Power iteration with two-sided bounds for hard-core bosons on a strip of three triangles

The bonds ⟨ij⟩ are 1–2, 1–3, 2–3, 2–4, 3–4, 3–5, 4–5. N bosons, at most one to a site, have H = Σ [V nᵢnⱼ − t(bᵢ†bⱼ + bⱼ†bᵢ)]. Enclose the lowest eigenvalue E₀ for
  (a) N = 2; t = 1; V = −2
  (b) N = 2; t = 2; V = 1
  (c) N = 2; t = 2 on 1–2, 2–4, 4–5 and 3 elsewhere; V = 1 on 2–3, 3–4 and 2 elsewhere
  (d) N = 2; t = 1 on 2–3, 2–4, 3–4 and 2 elsewhere; V = −2 on 2–4, 4 on 1–3, 3–5 and 3 elsewhere

Bounds are rounded outwards (lower ones down, upper ones up). Percentages come from the rounded numbers as printed.

(a) No off-diagonal element is positive, so by Perron–Frobenius some ground state is nonnegative and has every symmetry. Up to the site permutation (1 5)(2 4), the amplitudes (with their weights) are ψ₁ on 11000 (2), ψ₂ on 10100 (2), ψ₃ on 10010 (2), ψ₄ on 10001 (1), ψ₅ on 01100 (2), ψ₆ on 01010 (1). The weight w counts the configurations that share an amplitude. H is symmetric for the squared norm Σ wψ², and ⟨H⟩ = Σ wψ(Hψ)/Σ wψ². On the amplitudes, H acts as
  (Hψ)₁ = −2ψ₁ − ψ₂ − ψ₃ − ψ₅
  (Hψ)₂ = −ψ₁ − 2ψ₂ − ψ₃ − ψ₄ − ψ₅
  (Hψ)₃ = −ψ₁ − ψ₂ − ψ₄ − ψ₅ − ψ₆
  (Hψ)₄ = −2ψ₂ − 2ψ₃
  (Hψ)₅ = −ψ₁ − ψ₂ − ψ₃ − 3ψ₅ − ψ₆
  (Hψ)₆ = −2ψ₃ − 2ψ₅ − 2ψ₆

For any positive ψ, E₀ lies between the least and the greatest ratio Hψ/ψ (Collatz–Wielandt), taken entry by entry. A well-chosen constant minus H amplifies the ground state. Apply −1 − H repeatedly, removing common factors. Each row gives valid bounds, rounded outwards, with the first entry that sets each, and the best are kept:
ψ | Hψ | least ratio | greatest ratio
(1, 1, 1, 1, 1, 1) | (−5, −6, −5, −4, −7, −6) | −7.0000 (ψ₅) | −4.0000 (ψ₄)
(4, 5, 4, 3, 6, 5) | (−23, −27, −23, −18, −36, −30) | −6.0000 (ψ₄) | −5.4000 (ψ₂)
(19, 22, 19, 15, 30, 25) | (−109, −127, −111, −82, −175, −148) | −5.9200 (ψ₆) | −5.4666 (ψ₄)
(90, 105, 92, 67, 145, 123) | (−522, −604, −530, −394, −845, −720) | −5.8806 (ψ₄) | −5.7523 (ψ₂)
(432, 499, 438, 327, 700, 597) | (−2501, −2895, −2555, −1874, −4066, −3470) | −5.8334 (ψ₃) | −5.7308 (ψ₄)
The last ψ has ⟨H⟩ = −15665042/2698276 ≤ −5.8055.

Hence −5.8334 ≤ E₀ ≤ −5.8055, a gap of 0.73% of the trial energy's depth below the best unsymmetrized configuration (at −2). Numerically (uncertified) E₀ ≈ −5.8056, so the lower bound has over 99% of the slack.

(b) Now
  (Hψ)₁ = ψ₁ − 2ψ₂ − 2ψ₃ − 2ψ₅
  (Hψ)₂ = −2ψ₁ + ψ₂ − 2ψ₃ − 2ψ₄ − 2ψ₅
  (Hψ)₃ = −2ψ₁ − 2ψ₂ − 2ψ₄ − 2ψ₅ − 2ψ₆
  (Hψ)₄ = −4ψ₂ − 4ψ₃
  (Hψ)₅ = −2ψ₁ − 2ψ₂ − 2ψ₃ − ψ₅ − 2ψ₆
  (Hψ)₆ = −4ψ₃ − 4ψ₅ + ψ₆

Apply 3 − H repeatedly:
ψ | Hψ | least ratio | greatest ratio
(1, 1, 1, 1, 1, 1) | (−5, −7, −10, −8, −9, −7) | −10.0000 (ψ₃) | −5.0000 (ψ₁)
(8, 10, 13, 11, 12, 10) | (−62, −78, −102, −92, −94, −90) | −9.0000 (ψ₆) | −7.7500 (ψ₁)
(86, 108, 141, 125, 130, 120) | (−672, −856, −1138, −996, −1040, −964) | −8.0710 (ψ₃) | −7.8139 (ψ₁)
The last ψ has ⟨H⟩ = (−115584 − 184896 − 320916 − 124500 − 270400 − 115680)/(14792 + 23328 + 39762 + 15625 + 33800 + 14400) ≤ −7.9881.

Hence −8.0710 ≤ E₀ ≤ −7.9881, a gap of 1.0% of the trial energy's depth below the best unsymmetrized configuration (at 0). Numerically E₀ ≈ −7.9888, so the lower bound has over 99% of the slack.

(c) Now
  (Hψ)₁ = 2ψ₁ − 3ψ₂ − 2ψ₃ − 3ψ₅
  (Hψ)₂ = −3ψ₁ + 2ψ₂ − 3ψ₃ − 3ψ₄ − 2ψ₅
  (Hψ)₃ = −2ψ₁ − 3ψ₂ − 2ψ₄ − 3ψ₅ − 2ψ₆
  (Hψ)₄ = −6ψ₂ − 4ψ₃
  (Hψ)₅ = −3ψ₁ − 2ψ₂ − 3ψ₃ − ψ₅ − 3ψ₆
  (Hψ)₆ = −4ψ₃ − 6ψ₅ + 2ψ₆

Apply 4 − H repeatedly:
ψ | Hψ | least ratio | greatest ratio
(1, 1, 1, 1, 1, 1) | (−6, −9, −12, −10, −12, −8) | −12.0000 (ψ₃) | −6.0000 (ψ₁)
(10, 13, 16, 14, 16, 12) | (−99, −126, −159, −142, −156, −136) | −11.3334 (ψ₆) | −9.6923 (ψ₂)
(139, 178, 223, 198, 220, 184) | (−1362, −1764, −2236, −1960, −2214, −1844) | −10.0637 (ψ₅) | −9.7985 (ψ₁)
The last ψ has ⟨H⟩ = −3705412/371328 ≤ −9.9788.

Hence −10.0637 ≤ E₀ ≤ −9.9788, a gap of 0.85% of the trial energy's depth below the best unsymmetrized configuration (at 0). Numerically E₀ ≈ −9.9795, so the lower bound has over 99% of the slack.

(d) Now
  (Hψ)₁ = 3ψ₁ − ψ₂ − ψ₃ − 2ψ₅
  (Hψ)₂ = −ψ₁ + 4ψ₂ − ψ₃ − 2ψ₄ − 2ψ₅
  (Hψ)₃ = −ψ₁ − ψ₂ − 2ψ₄ − 2ψ₅ − 2ψ₆
  (Hψ)₄ = −4ψ₂ − 4ψ₃
  (Hψ)₅ = −2ψ₁ − 2ψ₂ − 2ψ₃ + 2ψ₅ − ψ₆
  (Hψ)₆ = −4ψ₃ − 2ψ₅ − 2ψ₆

Apply 3 − H repeatedly:
ψ | Hψ | least ratio | greatest ratio
(1, 1, 1, 1, 1, 1) | (−1, −2, −8, −8, −5, −8) | −8.0000 (ψ₃) | −1.0000 (ψ₁)
(4, 5, 11, 11, 8, 11) | (−20, −33, −69, −64, −35, −82) | −7.4546 (ψ₆) | −4.3750 (ψ₅)
(32, 48, 102, 97, 59, 115) | (−172, −254, −622, −600, −361, −756) | −6.5740 (ψ₆) | −5.2916 (ψ₂)
The last ψ has ⟨H⟩ = (−11008 − 24384 − 126888 − 58200 − 42598 − 86940)/(2048 + 4608 + 20808 + 9409 + 6962 + 13225) ≤ −6.1342.

Hence −6.5740 ≤ E₀ ≤ −6.1342, a gap of 11% of the trial energy's depth below the best unsymmetrized configuration (at −2). Numerically E₀ ≈ −6.1542, so the lower bound has 95% of the slack.